Ground-state phase diagram of the Ising model on the square lattice

The infinite square lattice consists of the integer points (x, y), with metric R² = x² + y². Each site has a spin σ = ±1, and H = Σ J σᵢσⱼ, counting each pair once, with couplings labelled by symmetry class.

class | R² | example | pairs per site
1 | 1 | (0,0) to (1,0) | 2
4 | 5 | (0,0) to (2,1) | 4

Bound the ground-state energy per site, E₀, for all real J₁ and J₄.

With spatial averages C = ⟨σᵢσⱼ⟩, the energy per site is E = 2J₁C₁ + 4J₄C₄. An inequality that holds in every state of a small cluster can be averaged over all the cluster's symmetry images. That makes it a linear constraint on these moments in any configuration, periodic or not. Below, a, b, c, … are the values on a cluster's sites, in order, and brackets give the classes of their pairs.

On the parallelogram a (1,1), b (−1,0), c (0,0), d (0,1) [bc, cd, da in class 1; ab in 4], one of a ≠ b, b = c, c = d, d = a must fail. Their failure rates obey (1 + C₄)/2 + 3(1 − C₁)/2 ≥ 1, or L₁ = 2 − 3C₁ + C₄ ≥ 0.
On the 4-site cluster a (0,1), b (0,0), c (1,2), d (2,0) [ab in 1; bc, cd, da in 4], one of a = b, b ≠ c, c ≠ d, d ≠ a must fail. Their failure rates obey (1 − C₁)/2 + 3(1 + C₄)/2 ≥ 1, or L₂ = 2 − C₁ + 3C₄ ≥ 0.
On the sites of L₂, one of a ≠ b, b = c, c = d, d = a must fail. Their failure rates obey (1 + C₁)/2 + 3(1 − C₄)/2 ≥ 1, or L₃ = 2 + C₁ − 3C₄ ≥ 0.
On the sites of L₁, one of a = b, b ≠ c, c ≠ d, d ≠ a must fail. Their failure rates obey (1 − C₄)/2 + 3(1 + C₁)/2 ≥ 1, or L₄ = 2 + 3C₁ − C₄ ≥ 0.

These enclose a polygon with 4 vertices. As E is linear, its least value at a vertex bounds E₀ from below.

vertex | k with Lₖ = 0 | C₁ | C₄ | E
I | 1, 3 | 1 | 1 | 2J₁ + 4J₄
II | 2, 4 | −1 | −1 | −2J₁ − 4J₄
III | 1, 2 | 1/2 | −1/2 | J₁ − 2J₄
IV | 3, 4 | −1/2 | 1/2 | 2J₄ − J₁

Periodic structures realize these:
I: σ = +1 everywhere.
II: σ = −1 only where x + y ≡ 0 mod 2 (2-site √2×√2 cell).
III: σ = −1 only where y ≡ 0, 1 mod 4 (4-site cell).
IV: σ = −1 only where 2x + y ≡ 0, 1 mod 4 (4-site cell).

As all 4 are realized, the bound is always exact. A realized vertex is a ground state wherever no adjacent vertex (in brackets) is lower:
I: J₁ + 6J₄ ≤ 0 (III), 3J₁ + 2J₄ ≤ 0 (IV).
II: 3J₁ + 2J₄ ≥ 0 (III), J₁ + 6J₄ ≥ 0 (IV).
III: J₁ + 6J₄ ≥ 0 (I), 3J₁ + 2J₄ ≤ 0 (II).
IV: 3J₁ + 2J₄ ≥ 0 (I), J₁ + 6J₄ ≤ 0 (II).

The last table starts from the box in which each moment has its own range, and admits the Lₖ by cluster size. It counts the region's vertices and those that a structure realizes. The searches whose results were kept took under 0.01 s, with candidate clusters and inequalities already listed.

inequalities | vertices | realized | relative area
none | 4 | 2 | 2.00
up to 4 sites | 4 | 4 | 1.00